Weighted clusters for the transverse-field Ising ferromagnet on the bilayer square lattice, J = (−1, −1), h = 2

Spins 1/2 with Pauli matrices X, Y, Z sit on the infinite bilayer square lattice. Its 2D cell has two sites (A1, A2), and A1(1,0) is A1 shifted by (1,0) cells. Each cell's five bonds form two symmetry classes:
class 1, J₁ = −1: A1–A1(1,0), A1–A1(0,1), A2–A2(1,0), A2–A2(0,1) (in a layer, making separate nets)
class 2, J₂ = −1: A1–A2 (rungs, making dimers)
H = Σ J ZᵢZⱼ − h Σ Xᵢ counts each bond once, with h = 2. Bound the ground-state energy per site, e.

Bounds are rounded outwards (lower ones down, upper ones up). Gaps and percentages come from the printed numbers.

Let z₁, z₂ be the means of ⟨ZZ⟩ over each class and x that of ⟨X⟩ over the sites. Then e = −2z₁ − 0.5 z₂ − 2x. A site's X term anticommutes with its half of its bonds, of norm 2.5. Their squares add, so e ≥ −√(2² + 2.5²) ≥ −3.2016.

Any state bounds e from above. These repeat a unit along the given cell vectors, perhaps with commuting or disjoint gates on top, so that interval arithmetic can evaluate them on the infinite lattice.
optimized unit | repeated by | e ≤
two unentangled spins | (1,0) (0,1) | −2.9 + 10⁻⁶
two spins with 5 commuting gates exp(−iθSᶻSᶻ), one a bond, in local axes | (1,0) (0,1) | −2.9031
one 16-site cluster | (2,−2) (1,3) | −2.9028
one 16-site cluster joined by four 4-site gates | (2,2) (2,−2) | −2.9041

For Anderson's cluster bound, spread one cell's total couplings, −4 for z₁, −1 for z₂ and −4 for x, over the matching terms in a cluster, to make an operator W. Averaged over its symmetry copies, ⟨W⟩ = 2e in the ground state, so e ≥ λ/2 for its lowest eigenvalue λ. The weights can be tuned, and other terms added with weights that cancel over equivalent places, since neither changes that average. These are six of 43 clusters tried with tuned weights, each the best trade-off of bound and simplicity in its size range, except III, picked as a weaker contrast:
I, A1 with four of its five neighbours: A1, A1(−1,0), A1(0,1), A1(0,−1), A2
II, A1 with its five neighbours: A1, A2, A1(1,0), A1(−1,0), A1(0,1), A1(0,−1)
III, a square with two of its twelve neighbours: A1, A2, A2(1,0), A1(1,0), A1(−1,0), A2(−1,0)
IV, A1 with four of its five neighbours and four further sites: A1, A1(1,0), A1(−1,0), A1(0,1), A1(0,−1), A2(1,0), A2(−1,0), A2(0,1), A2(0,−1)
V, a class-2 bond with its eight neighbours: A1, A2, A1(1,0), A1(−1,0), A1(0,1), A1(0,−1), A2(1,0), A2(−1,0), A2(0,1), A2(0,−1)
VI, a class-1 bond with its eight neighbours and two further sites: A1, A1(1,0), A2, A2(1,0), A1(−1,0), A1(2,0), A2(−1,0), A2(2,0), A1(0,1), A1(0,−1), A1(1,1), A1(1,−1)

The table has certified lower bounds on e, with the number of free weights in brackets. The gap is from a row's best bound to the best trial state's energy, relative to that energy's magnitude, 2.9041.
cluster | sites | bonds by class | equal weights | tuned weights | added pair terms | added three-site terms | gap | seconds
I | 5 | 3+1 | −3.0494 | −2.9314 (4) | −2.9314 (9) | −2.9314 (20) | 0.94% | <0.1
II | 6 | 4+1 | −3.0524 | −2.9173 (2) | none free | none free | 0.45% | 0.2
III | 6 | 4+3 | −2.9586 | −2.9303 (2) | −2.9291 (4) | −2.9290 (11) | 0.86% | 0.2
IV | 9 | 4+4 | −3.2126 | −2.9121 (2) | −2.9116 (8) | −2.9112 (39) | 0.24% | 0.5
V | 10 | 8+5 | −2.9818 | −2.9077 (2) | −2.9061 (4) | −2.9057 (11) | 0.055% | 0.7
VI | 12 | 12+4 | −2.9566 | −2.9068 (10) | −2.9048 (52) | not run | 0.024% | 6
On VI, tuned weights close 95% of the gap from −2.9566 and added pair terms 3.8%.

Number the sites of II from 1 to 6. Each row's terms share its weight evenly.
for | terms | equal weight | mean in a ground state of that W | tuned weight
z₁ | 1–3, 1–4, 1–5, 1–6 | −4 | 0.790 | −4
z₂ | 1–2 | −1 | 0.790 | −1
x | 1 | −2/3 | 0.233 | −2.1
x | 2 | −2/3 | 0.600 | −0.4
x | 3, 4, 5, 6 | −8/3 | 0.600 | −1.5
Equal weights let x be 0.233 on site 1 but 0.600 on the equivalent site 2. Tuning gives these two terms the weights −2.1 and −0.40, and both means become 0.441 in a mixture of the tuned W's lowest states. With these rounded weights, interval Cholesky factorization proves W ≥ −5.8347, so e ≥ −2.9174. The table's −2.9173 comes from a separate certificate, with the weights tuned to seven decimals.

The best lower bound is the table's entry for VI with added pair terms, whose certificate isn't printed. So −2.9048 ≤ e ≤ −2.9041. Quantum Monte Carlo on 968 sites at temperature 1/10 gives an uncertified −2.9045 ± 0.0004.

Retuning cluster V, without added terms, at other values of h gives these bounds, beside its uncertified means:
h | e ≥ | z₁ | z₂ | x
0.5 | −2.5251 | 0.99 | 0.99 | 0.10
1 | −2.6005 | 0.96 | 0.96 | 0.20
1.5 | −2.7272 | 0.91 | 0.91 | 0.31
2.5 | −3.1473 | 0.72 | 0.71 | 0.54
3 | −3.4557 | 0.56 | 0.53 | 0.69
4 | −4.2578 | 0.30 | 0.25 | 0.88
Used as a trial state at another h, the original ground state has energy e + (−x)(h − 2), which can't be below that row's bound. Since e ≤ −2.9041, h = 2.5 gives x ≤ (−3.1473 + 2.9041)/(−0.5) ≤ 0.487 and h = 1.5 gives x ≥ (−2.7272 + 2.9041)/0.5 ≥ 0.353.